OHe⁹⁺ at a bond length of 0.3, 4dσ state: a lower bound for an excited state, by cutting at its nodes

An electron moves around two fixed nuclei on the z axis: A, of charge 8, at z = −0.15, and B, of charge 2, at z = 0.15. Its distances are a from A and b from B. In atomic units, without the constant Coulomb energy between A and B,
  H = −∇²/2 + V, with V = −8/a − 2/b.
Use the prolate spheroidal coordinates λ = 10(a + b)/3 and μ = 10(a − b)/3, and let p = λ² − μ², so that λ ≥ 1, −1 ≤ μ ≤ 1 and V = 40μ/p − 200λ/(3p). The eigenfunctions with angular momentum 0 about the axis can be taken to be a function of λ times a function of μ. E is the energy of the one with one node in λ and two nodes in μ, named here by its united-atom limit. Numerically, E ≈ −3.17380 (computed). The task is to prove E ≥ −3.18 without a basis set.

On functions of λ and μ, 0.045p(H + 3.18) acts as the sum of
  L = −(λ² − 1)∂²/∂λ² − 2λ∂/∂λ + 0.1431λ² − 3λ and
  M = −(1 − μ²)∂²/∂μ² + 2μ∂/∂μ + 1.8μ − 0.1431μ².
Let F be L's eigenvalue with one node, and G be M's with two nodes. If −3.18 is replaced by a higher energy, F + G falls, because p > 0, and it vanishes at E. So the claim is that F + G ≥ 0. Numerically F ≈ −5.9845 and G ≈ 6.0027, so the two lower bounds can afford to lose 0.0182 between them.

To bound an eigenvalue with n nodes, cut the range at any n points. Vanishing there is n conditions, so by the min–max principle the eigenvalue is at least the lowest of the pieces' own lowest eigenvalues, for functions that vanish at the cuts. Nothing is lost if the cuts are at the true nodes. By Barta's inequality, a piece's lowest eigenvalue is at least the infimum of w = Lφ/φ, or Mφ/φ, for any smooth φ that is positive inside it. Take φ to be exp(−S) times a factor that vanishes at the cuts, with separate coefficients in S on each piece. Each round works on one variable, and first tries moving its cuts, if any are free to move. If there are none, or that wins back too little of the loss, it adds a term instead. The terms to try are drawn at random from a short list, with some constants sized from the computed mean of λ on its outermost piece. They are judged by the total over the pieces, since moving the cuts can share out a gain. Optimized values are only computed. The losses come from the printed numbers, as does the final percentage, which is rounded up.

A hydrogen-like 4d orbital with this energy has its radial node at r ≈ 1.19. At that distance from the axis in the midplane, λ = √(1 + 400r²/9), so first cut at λ = 8.
On 1 ≤ λ ≤ 8, with φ = (8 − λ) exp(−αλ),
  w = −α²(λ² − 1) + (2α − 3)λ + 0.1431λ² − 2α(λ² − 1)/(8 − λ) + 2λ/(8 − λ).
The best choice is α ≈ −0.059, for which inf w ≈ −7.98.
On λ ≥ 8, with φ = (λ − 8) exp(−αλ),
  w = −α²(λ² − 1) + (2α − 3)λ + 0.1431λ² + 2α(λ² − 1)/(λ − 8) − 2λ/(λ − 8).
The best choice is α ≈ 0.237, for which inf w ≈ −7.53.

First cut μ at the nodes of the united atom's spherical harmonic, μ = −0.58 and 0.58. With only μ in S, some piece has no bound (computed), so include μ² too.
On −1 ≤ μ ≤ −0.58, with φ = (−0.58 − μ) exp(−αμ − βμ²),
  w = 2β(1 − μ²) + (1.8 − 2α)μ − (4β + 0.1431)μ² − 2α(1 − μ²)/(−0.58 − μ) − 2μ/(−0.58 − μ) − 4βμ(1 − μ²)/(−0.58 − μ) − (1 − μ²)(α + 2βμ)².
The best choice is α ≈ 0.999 and β ≈ 0.131, for which inf w ≈ 4.29.
On −0.58 ≤ μ ≤ 0.58, with φ = (0.58 + μ)(0.58 − μ) exp(−αμ − βμ²),
  w = 2β(1 − μ²) + (1.8 − 2α)μ − (4β + 0.1431)μ² − (6μ² − 2)/((0.58 + μ)(0.58 − μ)) − 4αμ(1 − μ²)/((0.58 + μ)(0.58 − μ)) − 8βμ²(1 − μ²)/((0.58 + μ)(0.58 − μ)) − (1 − μ²)(α + 2βμ)².
The best choice is α ≈ 0.087 and β ≈ −0.086, for which inf w ≈ 5.73.
On 0.58 ≤ μ ≤ 1, with φ = (μ − 0.58) exp(−αμ − βμ²),
  w = 2β(1 − μ²) + (1.8 − 2α)μ − (4β + 0.1431)μ² + 2α(1 − μ²)/(μ − 0.58) + 2μ/(μ − 0.58) + 4βμ(1 − μ²)/(μ − 0.58) − (1 − μ²)(α + 2βμ)².
The best choice is α ≈ −1.146 and β ≈ 0.2938, for which inf w ≈ 7.54.

Round 1. The bounds lose 2.0 on F and 1.7 on G, so work on F. An attempt to move the cut gains little. The piece whose bound is furthest below its own computed level is λ ≥ 8, where the best S is about 0.24λ, for which w is 38.3, −2.8, −7.4, −1.2 and 48.3 at λ = 8.3, 10, 13.3, 21.6 and 38. Try another term in S:
  term | inf w on each piece
  1/(1 + λ) | −6.336, −5.971
  ln(λ) | −6.162, −5.565
  1/λ | −7.038, −6.096
  ln(1 + λ) | −6.370, −5.703
  1/(20 + λ) | −6.855, −6.056
Keep ln(λ), which has the highest total, so that S = αλ + β ln(λ).

Round 2. The bounds lose 0.18 on F and 1.7 on G, so work on G. The lowest piece is −1 ≤ μ ≤ −0.58. A piece's level rises as it shrinks, so adjust the cuts numerically, towards equal bounds. Rounded, the new cuts are at μ = −0.6647 and 0.4642, and inf w on the pieces is 5.9934, 5.9934 and 5.9940.

Round 3. The bounds lose 0.18 on F and 0.0093 on G, so work on F. The lowest piece is 1 ≤ λ ≤ 8. A piece's level rises as it shrinks, so adjust the cut numerically, towards equal bounds. Rounded, the new cut is at λ = 7.791, and inf w on the pieces is −5.9956 and −5.9944.

Round 4. The bounds lose 0.011 on F and 0.0093 on G, so work on F. An attempt to move the cut gains little. The piece whose bound is furthest below its own computed level is λ ≥ 7.791, where the best S is about 0.376172λ − 1.914 ln(λ), for which w is −5.957, −5.969, −5.991, −5.942 and −5.265 at λ = 8.1, 9.7, 13.1, 21.4 and 37.8. Try another term in S:
  term | inf w on each piece
  1/(1 + λ) | −5.9954, −5.9827
  1/(20 + λ) | −5.9953, −5.9830
  λ² | −5.9950, −5.9944
On the unbounded piece, λ² or λ³ would send w to −∞, so neither is ever used there, and the last entry in such a row is just the old bound.
Keep 1/(1 + λ), which has the highest total, so that S = αλ + β ln(λ) + γ/(1 + λ).

Round 5. The bounds lose 0.011 on F and 0.0093 on G, so work on F. The lowest piece is 1 ≤ λ ≤ 7.791. A piece's level rises as it shrinks, so adjust the cut numerically, towards equal bounds. Rounded, the new cut is at λ = 7.787, and inf w on the pieces is −5.9922 and −5.9910.

Round 6. The bounds lose 0.0077 on F and 0.0093 on G, so work on G. An attempt to move the cuts gains little. The piece whose bound is furthest below its own computed level is 0.4642 ≤ μ ≤ 1, where the best S is about −0.70217μ + 0.2μ², for which w is 9.6205, 6.1444, 5.9961, 6.0023 and 6.0023 at μ = 0.49, 0.61, 0.73, 0.85 and 0.96. Try another term in S:
  term | inf w on each piece
  μ⁴ | 6.0010, 5.9935, 6.0081
  ln(2 − μ) | 6.0016, 5.9941, 6.0072
  μ³ | 6.0013, 5.9939, 6.0090
  ln(1 + μ²) | 6.0017, 5.9934, 6.0102
  ln(2 + μ) | 6.0007, 5.9938, 6.0098
Keep ln(1 + μ²), which has the highest total, so that S = αμ + βμ² + γ ln(1 + μ²).

Round 7. The bounds lose 0.0077 on F and 0.0093 on G, so work on G. The lowest piece is −0.6647 ≤ μ ≤ 0.4642. A piece's level rises as it shrinks, so adjust the cuts numerically, towards equal bounds. Rounded, the new cuts are at μ = −0.66473 and 0.46346, and inf w on the pieces is 6.0025, 6.0023 and 6.0024.

The bounds are now about −5.9922 and 6.0023, whose sum is safely positive. So it is enough to prove F ≥ −5.997 and G ≥ 5.997. On each piece, try subsets of the terms, and keep the fewest that leave room for rounding. Round their coefficients one at a time, optimizing the rest again. With these rounded coefficients, each piece's inequality is one for a polynomial on an interval, and is proved by Bernstein subdivision:
  1 ≤ λ ≤ 7.787: φ = (7.787 − λ) exp(−S) with S = 0.371λ − 1.88 ln(λ) gives w ≥ −5.997
  λ ≥ 7.787: φ = (λ − 7.787) exp(−S) with S = 0.37826λ − 1.965 ln(λ) − 0.36/(1 + λ) gives w ≥ −5.997
  −1 ≤ μ ≤ −0.66473: φ = (−0.66473 − μ) exp(−S) with S = 2.049μ + 0.23μ² + 0.6 ln(1 + μ²) gives w ≥ 5.997
  −0.66473 ≤ μ ≤ 0.46346: φ = (0.46346 − μ)(0.66473 + μ) exp(−S) with S = 0.2998μ − 0.004μ² gives w ≥ 5.997
  0.46346 ≤ μ ≤ 1: φ = (μ − 0.46346) exp(−S) with S = −1.056μ + 0.174μ² + 0.4 ln(1 + μ²) gives w ≥ 5.997
Hence F + G ≥ 0, and E ≥ −3.18, which is within 0.20% of the computed E.